An expectation value from energy bounds for a Coulomb-plus-quadratic potential in three dimensions

(a) A particle in three dimensions has H = −∇² + V with V = 9r² − 4/r (ħ²/2m = 1). E₀ is its lowest energy. Enclose ⟨r⟩₀, the average in the eigenstate of energy E₀.
(b) As in (a), with V = 9r² − 6/r.

Bounds are rounded outwards (lower ones down, upper ones up). Gaps and percentages come from the rounded numbers as printed.

(a) The ground state has no node, so work among radial states. Here ∇²ψ = ψ″ + 2ψ′/r, with weight r².

If H + λO ≥ e, then E₀ + λ⟨O⟩₀ ≥ e. With an upper bound on E₀, each sign of λ bounds ⟨O⟩₀ from one side. Here O = r. Take ψ = (1 + 9r/2)φ with φ = e^(−9r/2), so that ψ′/φ = −81r/4. Averaging over the normalized φ², ⟨rⁿ⁺¹⟩/⟨rⁿ⟩ = (n + 3)/9, so ⟨1/r⟩ = 9/2, ⟨r⟩ = 1/3, ⟨r²⟩ = 4/27, ⟨r³⟩ = 20/243 and ⟨r⁴⟩ = 40/729. Then
  norm = ⟨81r²/4 + 9r + 1⟩ = 3 + 3 + 1 = 7
  kinetic = ⟨6561r²/16⟩ = 243/4
  potential = ⟨729r⁴/4 + 81r³ + 9r² − 81r − 36 − 4/r⟩ = 10 + 20/3 + 4/3 − 27 − 36 − 18 = −63
and E₀ ≤ (243/4 − 63)/7 = −9/28 < −0.321.

For real W(r), integrating ‖ψ′ + Wψ‖² by parts gives H = A†A + U, with A = d/dr + W and U = V + div W − W², where div W = W′ + 2W/r (it is enough to treat ψ that vanish near r = 0). As A†A ≥ 0, H ≥ inf U, and a number lies under U if the difference can be written with no negative term.

With λ = 13, V becomes 9r² + 13r − 4/r. For W = 3r + 41/20,
  div W = 9 + 41/(10r) and W² = 9r² + 123r/10 + 1681/400
  U = 7r/10 + 1919/400 + 1/(10r)
  r(U − 133/25) = 7r²/10 − 209r/400 + 1/10 = (7/10)(r − 3/8)² + r/400 + 1/640 ≥ 0
so H + 13O ≥ 133/25 = 5.32. Hence ⟨O⟩₀ ≥ (133/25 + 9/28)/13 = 3949/9100 > 0.433.

With λ = −5, V becomes 9r² − 5r − 4/r. For W = 3r/2 + 5/3 + 1/(20r),
  div W = 9/2 + 10/(3r) + 1/(20r²) and W² = 9r²/4 + 5r + 527/180 + 1/(6r) + 1/(400r²)
  U = 27r²/4 − 10r + 283/180 − 5/(6r) + 19/(400r²)
  r²(U + 131/40) = 27r⁴/4 − 10r³ + 349r²/72 − 5r/6 + 19/400 = (27/4)(r² − 20r/27 + 1/12)² + r²/54 + 1/1600 ≥ 0
so H − 5O ≥ −131/40 = −3.275. Hence ⟨O⟩₀ ≤ (−131/40 + 9/28)/(−5) = 827/1400 < 0.591.

So 0.433 ≤ ⟨r⟩₀ ≤ 0.591, a gap of 66% of the observable's standard deviation (0.239). Numerically (uncertified) ⟨r⟩₀ ≈ 0.4861. On the same scale the lower bound misses it by 22%, and the upper by 44%.

(b) Take ψ = (1 + 3r)φ with φ = e^(−5r), so that ψ′/φ = −15r − 2. Averaging over the normalized φ², ⟨rⁿ⁺¹⟩/⟨rⁿ⟩ = (n + 3)/10, so ⟨1/r⟩ = 5, ⟨r⟩ = 3/10, ⟨r²⟩ = 3/25, ⟨r³⟩ = 3/50 and ⟨r⁴⟩ = 9/250. Then
  norm = ⟨9r² + 6r + 1⟩ = 27/25 + 9/5 + 1 = 97/25
  kinetic = ⟨225r² + 60r + 4⟩ = 27 + 18 + 4 = 49
  potential = ⟨81r⁴ + 54r³ + 9r² − 54r − 36 − 6/r⟩ = 729/250 + 81/25 + 27/25 − 81/5 − 36 − 30 = −18741/250
and E₀ ≤ (49 − 18741/250)/(97/25) = −6491/970 < −6.691. That decimal is used below.

With λ = 9, V becomes 9r² + 9r − 6/r. For W = 9r/4 + 47/16 + 1/(160r),
  div W = 27/4 + 47/(8r) + 1/(160r²) and W² = 81r²/16 + 423r/32 + 11081/1280 + 47/(1280r) + 1/(25600r²)
  U = 63r²/16 − 135r/32 − 2441/1280 − 207/(1280r) + 159/(25600r²)
  r²(U + 67/20) = 63r⁴/16 − 135r³/32 + 1847r²/1280 − 207r/1280 + 159/25600 = (r − 1/12)²[(63/16)(r − 19/42)² + 9/560] + 29/57600 ≥ 0
so H + 9O ≥ −67/20 = −3.35. Hence ⟨O⟩₀ ≥ (−67/20 + 6.691)/9 = 3341/9000 > 0.371.

With λ = −9, V becomes 9r² − 9r − 6/r. For W = r/3 + 17/6 + 1/(60r),
  div W = 1 + 17/(3r) + 1/(60r²) and W² = r²/9 + 17r/9 + 1447/180 + 17/(180r) + 1/(3600r²)
  U = 80r²/9 − 98r/9 − 1267/180 − 77/(180r) + 59/(3600r²)
  r²(U + 166/15) = 80r⁴/9 − 98r³/9 + 145r²/36 − 77r/180 + 59/3600 = (80/9)(r² − 49r/80 + 3/80)² + (7/288)(r − 2/5)² + r²/480 ≥ 0
so H − 9O ≥ −166/15 > −11.067. Hence ⟨O⟩₀ ≤ (−166/15 + 6.691)/(−9) = 13127/27000 < 0.487.

So 0.371 ≤ ⟨r⟩₀ ≤ 0.487, a gap of 55% of the observable's standard deviation (0.212). Numerically (uncertified) ⟨r⟩₀ ≈ 0.4070. On the same scale the lower bound misses it by 17%, and the upper by 38%.